Does a stack of four dielectric layers reflect at every angle up to 45°?

An infinite stack of period 1 has thicknesses d = 0.3, 0.3, 0.1 and 0.3 and permittivities ε = 12.5, 2, 16 and 2. Let ν be the period over the vacuum wavelength, and λ = (2πν)². Light that has angle θ in vacuum obeys −(p u′)′ = λ w u, with p = 1 and w = ε − sin²θ for TE waves, or p = 1/ε and w = 1 − sin²θ/ε for TM waves. The first gap runs from ν₁ to ν₂. Is any frequency in it for both polarizations and all θ ≤ 45°?

Bounds are rounded outwards (lower ones down, upper ones up). Percentages come from the printed numbers.

As θ grows w falls, so by min–max every edge rises, and only ν₂ at 0° and ν₁ at 45° matter. At 0° the two polarizations have the same bands, so start there with TE. The edges are the two lowest antiperiodic eigenvalues λⱼ = 1/xⱼ, and by Hadamard's theorem the period's transfer matrix has (2 + tr T)/4 = Π(1 − λxⱼ). A layer with r = d/p, m = wd and φ² = λrm multiplies (u, pu′) by [[cos φ, r sin φ/φ], [−λm sin φ/φ, cos φ]]. The running product T is a power series with exact rational coefficients, shown here cut short and rounded:

through layer | r | m | T₁₁ | T₁₂ | T₂₁ | T₂₂
1 | 0.3 | 3.75 | 1 − 0.5625λ + 0.052734λ² | 0.3 − 0.05625λ | −3.75λ + 0.703125λ² | 1 − 0.5625λ + 0.052734λ²
2 | 0.3 | 0.6 | 1 − 1.7775λ + 0.34940λ² | 0.6 − 0.261λ | −4.35λ + 1.3961λ² | 1 − 0.8325λ + 0.14386λ²
3 | 0.1 | 1.6 | 1 − 2.2925λ + 0.64388λ² | 0.7 − 0.39492λ | −5.95λ + 4.6308λ² | 1 − 1.8725λ + 0.65473λ²
4 | 0.3 | 0.6 | 1 − 4.1675λ + 2.2943λ² | 1 − 1.0287λ | −6.55λ + 6.5598λ² | 1 − 2.3825λ + 1.0742λ²

The full, unrounded product has
(2 + tr T)/4 ≈ 1 − 1.6375 λ + 0.84212240 λ² − 0.15978410 λ³ + 0.015623529 λ⁴ − 0.00093568460 λ⁵ + …

The xⱼ are the Green's operator's eigenvalues, all positive, and Newton's identities give its traces sₙ = Σ xⱼⁿ:
s₁ = Σr Σm/4 = 1×6.55/4 = 1.6375
s₂ ≈ 1.6375 s₁ − 0.84212240 × 2 ≈ 0.99716145
s₃ ≈ 1.6375 s₂ − 0.84212240 s₁ + 0.15978410 × 3 ≈ 0.73322874
s₄ ≈ 1.6375 s₃ − 0.84212240 s₂ + 0.15978410 s₁ − 0.015623529 × 4 ≈ 0.56008242
s₅ ≈ 1.6375 s₄ − 0.84212240 s₃ + 0.15978410 s₂ − 0.015623529 s₁ + 0.00093568460 × 5 ≈ 0.43809206

Since x₁ ≤ s₁, ν₁ ≥ 0.124 (Lyapunov, Krein). The ratio sₙ/sₙ₋₁ bounds x₁ from below, being a weighted mean of the xⱼ. Likewise the roots of (s₃ − xs₂)(s₅ − xs₄) = (s₄ − xs₃)² are Ritz values, and bound x₁ and x₂ from below. From these s₂ to s₅, x² − 1.254539x + 0.3608058 ≈ 0, so x₁ ≥ 0.80799 and x₂ ≥ 0.446. Each leaves less of s₅ for the other: x₁⁵ + x₂⁵ ≤ s₅, with x₂ ≤ x₁, gives x₁ ≤ 0.84090 and x₂ ≤ 0.623. The exact traces confirm all four. Without rounding, in terms of ν = 1/(2π√x), and ending at other traces, against a true gap of about 0.039764 (uncertified, from the roots of 2 + tr T):

last trace | ν₁ | ν₂ | share of the gap proved
1 | ≥ 0.124 | ≥ 0.175 | none
2 | [0.159, 0.204] | ≥ 0.189 | none
3 | [0.167, 0.186] | ≥ 0.190 | 10.1%
4 | [0.171, 0.182] | [0.193, 0.440] | 27.7%
5 | [0.1735, 0.1771] | [0.201, 0.239] | 60.1%
6 | [0.17477, 0.17523] | [0.2112, 0.2177] | 90.5%
7 | [0.174938, 0.174986] | [0.2141, 0.2152] | 98.4%
8 | [0.1749558, 0.1749607] | [0.21463, 0.21479] | 99.8%
9 | [0.1749576, 0.1749582] | [0.214707, 0.214732] | 99.96%

For TM at 45°:

through layer | r | m | T₁₁ | T₁₂ | T₂₁ | T₂₂
1 | 3.75 | 0.288 | 1 − 0.54λ + 0.0486λ² | 3.75 − 0.675λ | −0.288λ + 0.05184λ² | 1 − 0.54λ + 0.0486λ²
2 | 0.6 | 0.225 | 1 − 0.7803λ + 0.12080λ² | 4.35 − 1.2656λ | −0.513λ + 0.19784λ² | 1 − 1.4513λ + 0.25667λ²
3 | 1.6 | 0.096875 | 1 − 1.6786λ + 0.52003λ² | 5.95 − 3.9661λ | −0.609875λ + 0.31569λ² | 1 − 1.9502λ + 0.50364λ²
4 | 0.6 | 0.225 | 1 − 2.1120λ + 0.83174λ² | 6.55 − 5.5513λ | −0.834875λ + 0.73961λ² | 1 − 3.3564λ + 1.5585λ²

The full, unrounded product has
(2 + tr T)/4 ≈ 1 − 1.367108 λ + 0.5975658 λ² − 0.09872039 λ³ + 0.008474564 λ⁴ − 0.0004467687 λ⁵ + …

s₁ = Σr Σm/4 = 6.55×0.834875/4 = 1.3671078125
s₂ ≈ 1.367108 s₁ − 0.5975658 × 2 ≈ 0.6738524
s₃ ≈ 1.367108 s₂ − 0.5975658 s₁ + 0.09872039 × 3 ≈ 0.4004533
s₄ ≈ 1.367108 s₃ − 0.5975658 s₂ + 0.09872039 s₁ − 0.008474564 × 4 ≈ 0.2458549
s₅ ≈ 1.367108 s₄ − 0.5975658 s₃ + 0.09872039 s₂ − 0.008474564 s₁ + 0.0004467687 × 5 ≈ 0.1539842

From these s₂ to s₅, x² − 1.00040x + 0.229665 ≈ 0, so x₁ ≥ 0.64350 and x₂ ≥ 0.356. Then x₁ ≤ 0.68267 and x₂ ≤ 0.535. The exact traces confirm all four. Without rounding, in terms of ν = 1/(2π√x), and ending at other traces, against a true gap of about 0.036525:

last trace | ν₁ | ν₂ | share of the gap proved
1 | ≥ 0.136 | ≥ 0.192 | none
2 | [0.175, 0.227] | ≥ 0.208 | none
3 | [0.185, 0.207] | ≥ 0.209 | 5.48%
4 | [0.189, 0.203] | [0.212, 0.525] | 24.6%
5 | [0.1926, 0.1985] | [0.217, 0.267] | 50.7%
6 | [0.19468, 0.19566] | [0.2271, 0.2360] | 86.1%
7 | [0.19505, 0.19517] | [0.2308, 0.2323] | 97.5%
8 | [0.195093, 0.195105] | [0.23149, 0.23172] | 99.6%
9 | [0.1950975, 0.1950989] | [0.231603, 0.231638] | 99.9%

So ν₁ at 45° lies in [0.1950975, 0.1950989] for TM, and nine traces likewise put it in [0.18036, 0.18037] for TE, against [0.214707, 0.214732] for ν₂ at 0°. Hence 0.1950989 < ν < 0.214707 is in the gap throughout, which is 49% of the gap proved at 0°.